Building the Kantorovich potential of three electrons on 9 sites of a square lattice

A finite lattice model has three electrons, at most one per site. The sites are A (0,0), B (2,0), C (0,1), D (1,1), E (2,1), F (0,2), G (1,2), H (2,2), J (2,3):

  A   B
  C D E
  F G H
      J

The Coulomb pair energy 120/r is rounded to w = 120, 85, 60, 54, 42, 40, 33 at squared distances r² = 1, 2, 4, 5, 8, 9, 13. The mean occupations are ρ = A 0.3, B 0.2, C 0.4, D 0.3, E 0.2, F 0.5, G 0.4, H 0.3, J 0.4. A plan is a mixture of configurations (lists of occupied sites) with these means, and V is the least mean repulsion of any plan. No quantum state with these occupations has less.

The pair energies are
   B   C   D   E   F   G   H   J
A 60 120  85  54  60  54  42  33
B     54  85 120  42  54  60  40
C        120  60 120  85  54  42
D            120  85 120  85  54
E                 54  85 120  60
F                    120  60  54
G                        120  85
H                            120

Given any potential u on the sites, call a configuration's repulsion minus its sum of u its net energy. If c is the lowest of the 84 net energies, averaging gives V ≥ c + Σ u_i ρ_i. Start from the Hartree potential Σ_{j≠i} w_ij ρ_j, rounded: u = A 174, B 166, C 222, D 252, E 221, F 198, G 244, H 222, J 160. The lowest is CEG, with c = 230 − 222 − 221 − 244 = −457, so V ≥ −457 + 621.2 = 164.2.

If every lowest configuration has at most k electrons in a set S, but ρ(S) > k, raising u on S by δ gains δ(ρ(S) − k), until a fuller configuration ties. Each step scans many sets for an S with a large gain. It lists the configurations that are lowest, then one that ties with them soonest and its present net energy.
1. S = BFJ has ρ = 1.1 but gets none from CEG. BCH has 1 there, at 168 − 166 − 222 − 222 = −442, so δ = 15. Now u = (174, 181, 222, 252, 221, 213, 244, 222, 175), c = −457, V ≥ 180.7.
2. S = AFGJ has ρ = 1.6 but gets at most 1 from BCH, CEG, DFH. AFH has 2 there, at 162 − 174 − 213 − 222 = −447, so δ = 10. Now u = (184, 181, 222, 252, 221, 223, 254, 222, 185), c = −467, V ≥ 186.7.
3. S = GHJ has ρ = 1.1 but gets 1 from AFH, CEG, DFH, DFJ. AGJ has 2 there, at 172 − 184 − 254 − 185 = −451, so δ = 16. Now u = (184, 181, 222, 252, 221, 223, 270, 238, 201), c = −483, V ≥ 188.3.
4. S = B has ρ = 0.2 but gets none from AFH, AGJ, CEG, DFH, DFJ. BCG has 1 there, at 193 − 181 − 222 − 270 = −480, so δ = 3. Now u = (184, 184, 222, 252, 221, 223, 270, 238, 201), c = −483, V ≥ 188.9.
5. S = CHJ has ρ = 1.1 but gets 1 from AFH, AGJ, BCG, BFH, CEG, DFH, DFJ. CEJ has 2 there, at 162 − 222 − 221 − 201 = −482, so δ = 1. Now u = (184, 184, 223, 252, 221, 223, 270, 239, 202), c = −484, V ≥ 189.

The lowest configurations can now be mixed into ρ, and such a plan attains the bound:
probability | configuration | repulsion | sum of u
0.2 | AFH | 60 + 42 + 60 = 162 | 646
0.2 | BCG | 54 + 54 + 85 = 193 | 677
0.2 | DFJ | 85 + 54 + 54 = 193 | 677
0.1 | AGJ | 54 + 33 + 85 = 172 | 656
0.1 | CEG | 60 + 85 + 85 = 230 | 714
0.1 | CEJ | 60 + 42 + 60 = 162 | 646
0.1 | DFH | 85 + 85 + 60 = 230 | 714
Hence V = 0.2·162 + 0.2·193 + 0.2·193 + 0.1·172 + 0.1·230 + 0.1·162 + 0.1·230 = 189, which is 121.53 below the mean field, Σ_{i<j} w_ij ρ_i ρ_j = 310.53. Relative to that 121.53, the gap was 20% initially, 6.8% after step 1, 0.58% after step 3 and 0.082% after step 4.